Mean-field theory and entanglement in the XY model on a triangle with a tail

Each site has a spin ½ with Pauli matrices X, Y, Z, and a string is a product of these. Is the lowest energy of a product of single-site states also a lower bound on the lowest eigenvalue E₀?
  (a) H = −4X₁X₂ − 2X₁X₃ − 2X₂X₃ − X₃X₄ − Y₁Y₂ − 2Y₁Y₃ − 2Y₂Y₃ − 4Y₃Y₄
  (b) H = X₁X₂ + X₁X₃ + X₂X₃ − X₃X₄ − 3Y₁Y₂ + 3Y₁Y₃ + 3Y₂Y₃ − 3Y₃Y₄

Bounds are rounded outwards (lower ones down, upper ones up). Percentages come from the rounded numbers as printed.

(a) Such a product, with Bloch vectors (xᵢ, yᵢ, zᵢ), has the energy E = −4x₁x₂ − 2x₁x₃ − 2x₂x₃ − x₃x₄ − y₁y₂ − 2y₁y₃ − 2y₂y₃ − 4y₃y₄. Each vector has length at most 1, so with one Lagrange multiplier for each site,
  L = 6(x₁² + y₁²) + 6(x₂² + y₂²) + 7(x₃² + y₃²) + 4(x₄² + y₄²) ≤ 23,
and completing the squares gives
  2E + L = 4(−y₃ + y₄)² + (1/4)(−x₃ + 4x₄)² + (2/3)(3x₁ − 2x₂ − x₃)² + (10/3)(x₂ − x₃)² + (11/4)x₃² + (1/3)(−2y₁ − 2y₂ + 3y₃)² + (7/6)(2y₁ − y₂)² + (7/2)y₂².
So every product of single-site states, and every mixture of them, has E ≥ −23/2 = −11.5.

Now allow entanglement, and start from the state with X₁X₂ = Y₁Y₂ = X₃X₄ = Y₃Y₄ = 1. With c = cos θ and s = sin θ, U = exp(iθG/2) has U†PU = cP + i·sPG if P anticommutes with G. Apply U in turn for
  G = X₁Z₂Y₃, c₁ = 4/5, s₁ = −3/5
  G = X₂Z₃Y₄, c₂ = 15/17, s₂ = 8/17
Only products of the fixed strings have nonzero means in the starting state, so ⟨X₁X₂⟩ = ⟨X₃X₄⟩ = c₁ = 4/5, ⟨X₁X₃⟩ = c₁s₂ = 32/85, ⟨X₂X₃⟩ = s₂ = 8/17, ⟨Y₁Y₂⟩ = ⟨Y₃Y₄⟩ = c₂ = 15/17, ⟨Y₁Y₃⟩ = −s₁c₂ = 9/17, ⟨Y₂Y₃⟩ = −s₁ = 3/5. This gives ⟨H⟩ = −4·(4/5) − 2·(32/85) − 2·(8/17) − 4/5 − 15/17 − 2·(9/17) − 2·(3/5) − 4·(15/17) = −1051/85 ≤ −12.3647. That is 7.5% deeper than the bound on products. So mean-field theory gives no lower bound, and every ground state is entangled.

On any set of mutually anticommuting strings P, Σ⟨P⟩² ≤ 1, because the operator Σ⟨P⟩P has the mean Σ⟨P⟩² and squares to that same number. These inequalities can be added with weights. The weighted sets
  2 × {X₂X₃, Y₁Y₂}
  5 × {X₁X₂, Y₁Y₃}
  3 × {X₁X₂, Y₂Y₃}
  2 × {X₃X₄, Y₂Y₃}
  5 × {X₁X₃, Y₃Y₄}
  3 × {X₂X₃, Y₃Y₄}
add up to 8⟨X₁X₂⟩² + 5⟨X₁X₃⟩² + 5⟨X₂X₃⟩² + 2⟨X₃X₄⟩² + 2⟨Y₁Y₂⟩² + 5⟨Y₁Y₃⟩² + 5⟨Y₂Y₃⟩² + 8⟨Y₃Y₄⟩² ≤ 20. By Cauchy–Schwarz, with each squared coupling divided by its coefficient in that sum,
  ⟨H⟩² ≤ 20·(16/8 + 4/5 + 4/5 + 1/2 + 1/2 + 4/5 + 4/5 + 16/8) = 164,
so all states have ⟨H⟩ ≥ −2√41 ≥ −12.8063.

Hence −12.8063 ≤ E₀ ≤ −12.3647, a gap of 3.6% of the trial energy's depth below the spectrum's mean (at 0). Numerically (uncertified) E₀ ≈ −12.5498, so the lower bound has 58% of the slack.

(b) Here E = x₁x₂ + x₁x₃ + x₂x₃ − x₃x₄ − 3y₁y₂ + 3y₁y₃ + 3y₂y₃ − 3y₃y₄. With
  L = 6(x₁² + y₁²) + 6(x₂² + y₂²) + 9(x₃² + y₃²) + 3(x₄² + y₄²) ≤ 24,
we have
  2E + L = 3(−y₃ + y₄)² + (1/3)(−x₃ + 3x₄)² + (3/2)(2y₁ − y₂ + y₃)² + (9/2)(y₂ + y₃)² + (1/6)(6x₁ + x₂ + x₃)² + (5/42)(7x₂ + x₃)² + (176/21)x₃².
So every product of single-site states has E ≥ −12.

Now allow entanglement, and take these blocks side by side (unnormalized, with Z = 1 on ↑):
  6|↑↑⟩ − 5i|↑↓⟩ − 5i|↓↑⟩ − 6|↓↓⟩ on sites 1 and 2, with ⟨X₁⟩ = ⟨X₂⟩ = 0, ⟨Y₁⟩ = ⟨Y₂⟩ = −60/61, ⟨X₁X₂⟩ = −11/61, ⟨Y₁Y₂⟩ = 1
  −5i|↑↑⟩ + 6|↑↓⟩ + 6|↓↑⟩ + 5i|↓↓⟩ on sites 3 and 4, with ⟨X₃⟩ = 0, ⟨Y₃⟩ = 60/61, ⟨X₃X₄⟩ = 11/61, ⟨Y₃Y₄⟩ = 1
A term's mean is the product of its parts' means in the blocks. This gives ⟨H⟩ = −11/61 − 11/61 − 3 + 3·(−60/61)·(60/61) + 3·(−60/61)·(60/61) − 3 ≤ −12.1655. That is 1.4% deeper than the bound on products, so the ground state is entangled.

The weighted sets
  1 × {X₂X₃, Y₁Y₂}
  1 × {X₁X₂, Y₁Y₃}
  1 × {X₃X₄, Y₂Y₃}
  1 × {X₁X₃, Y₃Y₄}
add up to ⟨X₁X₂⟩² + ⟨X₁X₃⟩² + ⟨X₂X₃⟩² + ⟨X₃X₄⟩² + ⟨Y₁Y₂⟩² + ⟨Y₁Y₃⟩² + ⟨Y₂Y₃⟩² + ⟨Y₃Y₄⟩² ≤ 4. By Cauchy–Schwarz,
  ⟨H⟩² ≤ 4·(1 + 1 + 1 + 1 + 9 + 9 + 9 + 9) = 160,
so all states have ⟨H⟩ ≥ −4√10 ≥ −12.6492.

Hence −12.6492 ≤ E₀ ≤ −12.1655, a gap of 4.0% of the trial energy's depth below the spectrum's mean (at 0). Numerically E₀ ≈ −12.3923, so the lower bound has 53% of the slack.